Completing the square for a Coulomb potential with a 1/r⁴ core in three dimensions

(a) A particle in three dimensions has H = −∇² + V with V = 1/(4r⁴) − 20/r (ħ²/2m = 1). E₀ is its lowest energy with angular momentum ℓ = 1. Bound E₀ from below by factorizing H, and from above by a trial state.
(b) As in (a), with V = 4/r⁴ − 20/r.
(c) As in (a), with V = 9/r⁴ − 20/r.

Bounds are rounded outwards (lower ones down, upper ones up). Gaps, and the percentages by which bounds miss, come from the rounded numbers as printed.

(a) Writing ψ = rYf(r), with Y a spherical harmonic, makes f a radial function in 5 dimensions, with ∇²f = f″ + 4f′/r and weight r⁴.

For real W(r), integrating ‖f′ + Wf‖² by parts gives H = A†A + U, with A = d/dr + W and U = V + div W − W², where div W = W′ + 4W/r (it is enough to treat f that vanish near r = 0). As A†A ≥ 0, E₀ ≥ inf U, and a number lies under U if the difference can be written with no negative term.

With W = a, U = −a² + (4a − 20)/r + 1/(4r⁴), and inf U is largest near a = 3.57. For W = 4,
  div W = 16/r and W² = 16
  U = −16 − 4/r + 1/(4r⁴)
  r⁴(U + 104/5) = 24r⁴/5 − 4r³ + 1/4 = (r − 5/8)²(24r²/5 + 2r + 5/8) + 3/512 ≥ 0
so E₀ ≥ −104/5 = −20.8.

Upper bound. The mean energy of any trial state is at least E₀. Take f = φ = r^(7/4) e^(−21r/4), so that f′/φ = 7/(4r) − 21/4. Averaging over the normalized φ², ⟨rⁿ⁺¹⟩/⟨rⁿ⟩ = (2n + 17)/21, so ⟨1/r⁴⟩ = 7203/715, ⟨1/r²⟩ = 147/65 and ⟨1/r⟩ = 7/5. Then
  kinetic = ⟨441/16 − 147/(8r) + 49/(16r²)⟩ = 441/16 − 1029/40 + 7203/1040 = 4557/520
  potential = ⟨−20/r + 1/(4r⁴)⟩ = −28 + 7203/2860 = −72877/2860
and E₀ ≤ 4557/520 − 72877/2860 = −95627/5720 < −16.71.

So −20.80 ≤ E₀ ≤ −16.71, a gap of 24% of the binding energy. Numerically (uncertified) E₀ ≈ −16.824. On the same scale the lower bound misses it by 24%, and the upper by 0.68%. In the numerical state, ⟨A†A⟩ makes up 57% of E₀ + 104/5 and ⟨U + 104/5⟩ the other 43%.

(b) With W = a, U = −a² + (4a − 20)/r + 4/r⁴, and inf U is largest near a = 1.85. For W = 2,
  div W = 8/r and W² = 4
  U = −4 − 12/r + 4/r⁴
  r⁴(U + 134/11) = 90r⁴/11 − 12r³ + 4 = (r − 11/10)²(90r²/11 + 6r + 33/10) + 7/1000 ≥ 0
so E₀ ≥ −134/11 > −12.19.

Upper bound. Take f = φ = r⁴ e^(−9r/2), so that f′/φ = 4/r − 9/2. Averaging over the normalized φ², ⟨rⁿ⁺¹⟩/⟨rⁿ⟩ = (n + 13)/9, so ⟨1/r⁴⟩ = 243/440, ⟨1/r²⟩ = 27/44 and ⟨1/r⟩ = 3/4. Then
  kinetic = ⟨81/4 − 36/r + 16/r²⟩ = 81/4 − 27 + 108/11 = 135/44
  potential = ⟨−20/r + 4/r⁴⟩ = −15 + 243/110 = −1407/110
and E₀ ≤ 135/44 − 1407/110 = −2139/220 < −9.72.

So −12.19 ≤ E₀ ≤ −9.72, a gap of 39% of the height above the bottom of the well (6.40). Numerically (uncertified) E₀ ≈ −9.760. On the same scale the lower bound misses it by 38%, and the upper by 0.63%. In the numerical state, ⟨A†A⟩ makes up 40% of E₀ + 134/11 and ⟨U + 134/11⟩ the other 60%.

(c) With W = a, U = −a² + (4a − 20)/r + 9/r⁴, and inf U is largest near a = 1.47. For W = 1,
  div W = 4/r and W² = 1
  U = −1 − 16/r + 9/r⁴
  r⁴(U + 133/13) = 120r⁴/13 − 16r³ + 9 = (r − 13/10)²(120r²/13 + 8r + 26/5) + 53/250 ≥ 0
so E₀ ≥ −133/13 > −10.231.

With W = b + a/r², U = −b² + (4b − 20)/r − 2ab/r² + 2a/r³ + (9 − a²)/r⁴, and inf U is largest near a = −2.87 and b = 2.33. For W = 7/3 − 17/(6r²),
  div W = 28/(3r) − 17/(3r³) and W² = 49/9 − 119/(9r²) + 289/(36r⁴)
  U = −49/9 − 32/(3r) + 119/(9r²) − 17/(3r³) + 35/(36r⁴)
  r⁴(U + 41/5) = 124r⁴/45 − 32r³/3 + 119r²/9 − 17r/3 + 35/36 = (124/45)(r² − 60r/31 + 1/2)² + (5/51)(r − 17/10)² + 364r²/7905 ≥ 0
so E₀ ≥ −41/5 = −8.2.

Upper bound. Take f = φ = r^(9/2) e^(−4r), so that f′/φ = 9/(2r) − 4. Averaging over the normalized φ², ⟨rⁿ⁺¹⟩/⟨rⁿ⟩ = (n + 14)/8, so ⟨1/r⁴⟩ = 512/2145, ⟨1/r²⟩ = 16/39 and ⟨1/r⟩ = 8/13. Then
  kinetic = ⟨16 − 36/r + 81/(4r²)⟩ = 16 − 288/13 + 108/13 = 28/13
  potential = ⟨−20/r + 9/r⁴⟩ = −160/13 + 1536/715 = −7264/715
and E₀ ≤ 28/13 − 7264/715 = −5724/715 < −8.005.

So −8.200 ≤ E₀ ≤ −8.005, a gap of 4.5% of the height above the bottom of the well (4.30). Numerically (uncertified) E₀ ≈ −8.0332. On the same scale the lower bounds −10.231 and −8.200 miss it by 51% and 3.9%, and the upper by 0.66%. In the numerical state, and for the last W, ⟨A†A⟩ makes up 3% of E₀ + 41/5 and ⟨U + 41/5⟩ the other 97%.